Casimir bounds for Fe₇ as a gyroelongated triangular pyramid

All 7 sites are Fe³⁺ (s = 5/2). H = Σ J Sᵢ·Sⱼ over 15 bonds (model values, cm⁻¹):
J = 60 on 4–5, 4–6, 5–6
J = 20 on 1–2, 1–3, 1–4, 1–5, 1–7, 2–3, 2–5, 2–6, 2–7, 3–4, 3–6, 3–7
Bound E₀, the lowest of its 279,936 energies, by splitting H into solvable pieces.

Bounds are rounded outwards (lower ones down, upper ones up). Gaps, the slack and its shares come from the printed numbers.

If H is a sum of pieces, E₀ is at least the sum of their lowest eigenvalues. S(A) sums the spins on the sites A, so S(A)² = Σ s(s+1) + 2Σ Sᵢ·Sⱼ. Two such spins of sizes a and b, coupled to c (written a ⊗ b → c), have S(A)·S(B) = [c(c+1) − a(a+1) − b(b+1)]/2. Images are under the 6 symmetries generated by (2 3)(4 5) and (1 2 3)(4 5 6).

Minimizing each bond, E₀ ≥ −12×20×(5/2)×(5/2 + 1) − 3×60×(5/2)×(5/2 + 1) = −3675. That would need S₁·S(2,3,4,5,7) = −5×8.75 = −43.75, below its minimum −33.75.

A star is a site with some of its neighbours. A linear program shares the couplings among stars:
  5 S₁·S(2,3,4,7) ≥ −5×(5/2)×(10 + 1) = −137.5 [6 images]
  15 S₄·S(1,5,6) ≥ −15×(5/2)×(15/2 + 1) = −318.75; likewise S₄·S(3,5,6), S₅·S(1,4,6), S₅·S(2,4,6), S₆·S(2,4,5) and S₆·S(3,4,5)
  10 S₇·S(1,2,3) ≥ −10×(5/2)×(15/2 + 1) = −212.5
Pairs in several pieces get their full J: 4×5 = 20 on 1–2; 15 + 5 = 20 on 1–4; 10 + 2×5 = 20 on 1–7; 4×15 = 60 on 4–5 (and pairs equivalent by symmetry). So E₀ ≥ −6×137.5 − 6×318.75 − 212.5 = −2950. No weights do better: ⟨Sᵢ·Sⱼ⟩ = −85/12 on 1–2, 1–3, 1–7, 2–3, 2–7, 3–7; −6.25 on 1–4, 1–5, 2–5, 2–6, 3–4, 3–6; −7.5 on 4–5, 4–6, 5–6 obeys all such inequalities at this energy. But it makes S(1,2,3,7)² = 35 + 2×(−6×85/12) = −50, below its minimum 0.

Adding triangles and tetrahedra:
  10 S(1,2,3,7)² ≥ 0
  10 S(1,4,5)² ≥ 10×(1/2)×(3/2) = 7.5; likewise S(2,5,6)² and S(3,4,6)²
  20 S(4,5,6)² ≥ 20×(1/2)×(3/2) = 15
Pairs in several pieces get their full J: 40 + 20 = 60 on 4–5 (and pairs equivalent by symmetry). Subtract the squares' s(s+1) terms, 190×8.75 = 1662.5. So E₀ ≥ 3×7.5 + 15 − 1662.5 = −1625. Bicliques such as S(1,6)·S(2,3,4,5) gain nothing.

S(A)², S(B)² and S(A)·S(B) commute, so mixed pieces are solvable too, bonded or not:
  5.2 S₁·S(2,3,4,5,7) + 1.2 S(2,3,4,5,7)² is least at 5/2 ⊗ 9/2 → 2: 5.2×(−13.75) + 1.2×24.75 = −41.8 [3 images]
  12.4 S(1,6)·S(4,5) − 2.4 S(1,6)² + 12.4 S(4,5)² is least at 5 ⊗ 3 → 2: 12.4×(−18) − 2.4×30 + 12.4×12 = −146.4 [3 images]
  10 S₇·S(1,2,3) + 3.6 S(1,2,3)² is least at 5/2 ⊗ 5/2 → 0: 10×(−8.75) + 3.6×8.75 = −56
  −4.8 S₇·S(4,5,6) + 4 S(4,5,6)² is least at 5/2 ⊗ 3/2 → 4: −4.8×3.75 + 4×3.75 = −3
Pairs in several pieces get their full J: 7.2 + 2×5.2 + 2.4 = 20 on 1–2; 12.4 + 5.2 + 2.4 = 20 on 1–4; 2×2.4 − 4.8 = 0 on 1–6, 4–7; 10 + 5.2 + 2×2.4 = 20 on 1–7; 24.8 + 2×12.4 + 8 + 2.4 = 60 on 4–5 (and pairs equivalent by symmetry). Subtract the squares' s(s+1) terms, 100.8×8.75 = 882. So E₀ ≥ −3×41.8 − 3×146.4 − 56 − 3 − 882 = −1505.6.

Any state's mean energy bounds E₀ from above. A collinear state with 2, 3, 4 down frustrates 1–5, 1–7, 2–3, 3–4, 5–6 and gives −2×375 − 8×125 + 4×125 + 375 = −875. In a coupled state Sᵢ acts as gᵢS(A) (projection theorem), with g = 1 at first. Joining A to B adds the energy K times the product S(A)·S(B), where K = Σ J gᵢgⱼ over the bonds between them:
  Align S(2,4) to 5: g = 1/2.
  Align S(3,5) to 5: g = 1/2.
  S(2,4) with S(3,5), 5 ⊗ 5 → 5: product (30 − 30 − 30)/2 = −15, K = 3×20×(1/2)×(1/2) + 60×(1/2)×(1/2) = 30, energy −450; g scales by 1/2 and 1/2.
  S(2,3,4,5) with S₆, 5 ⊗ 5/2 → 5/2: product (8.75 − 30 − 8.75)/2 = −15, K = 2×20×(1/4) + 2×60×(1/4) = 40, energy −600; g scales by (30 − 15)/8.75 = 12/7 and −5/7.
  S₁ with S(2…6), 5/2 ⊗ 5/2 → 1: product (2 − 8.75 − 8.75)/2 = −7.75, K = 4×20×(3/7) = 240/7, energy −1860/7; g scales by 1/2 and 1/2.
  S(1…6) with S₇, 1 ⊗ 5/2 → 3/2: product (3.75 − 2 − 8.75)/2 = −3.5, K = 20×(1/2) + 2×20×(3/14) = 130/7, energy −65.
So E₀ ≤ −450 − 600 − 1860/7 − 65 = −9665/7, with S = 3/2.

method | certified E₀ | relative gap to −1427.8
15 bonds | ≥ −3675.0 | 157%
+ 115 stars | ≥ −2950.0 | 107%
+ 12 triangles and tetrahedra | ≥ −1625.0 | 14%
+ 39 bicliques | ≥ −1625.0 | 14%
8 pieces as above | ≥ −1505.6 | 5.4%
best mixed pieces found (<0.1 s) | ≥ −1505.3 | 5.4%
SDP, ⟨O†O⟩ ≥ 0 for O linear in the spins (6 moments, <0.1 s) | ≥ −1647.6 | 15%
SDP, O quadratic (56 moments, <0.1 s) | ≥ −1443.4 | 1.1%
collinear | ≤ −875.0 | 39%
coupled | ≤ −1380.7 | 3.3%
matrix-product state (54 multiplets kept, S = 1/2, 0.9 s) | ≤ −1427.8 | 0

Uncertified ⟨Sᵢ·Sⱼ⟩, averaged over images, in the matrix-product state (coupled state in brackets): −2.75 (−3.46) on 1–2, −3.29 (−3.61) on 1–4, −2.61 (−1.08) on 1–7, −3.95 (−3.75) on 4–5. The last split's slack, −1427.8 + 1505.6 = 77.8, divides among its pieces by how far their means in that state (from unrounded correlations) exceed their minima:
piece | mean | minimum | share with images
12.4 S(1,6)·S(4,5) − 2.4 S(1,6)² + 12.4 S(4,5)² | −129.2 | −146.4 | 66%
10 S₇·S(1,2,3) + 3.6 S(1,2,3)² | −43.3 | −56 | 16%
−4.8 S₇·S(4,5,6) + 4 S(4,5,6)² | 6.3 | −3 | 12%
5.2 S₁·S(2,3,4,5,7) + 1.2 S(2,3,4,5,7)² | −40.4 | −41.8 | 5%
Rounding makes the shares total 99%.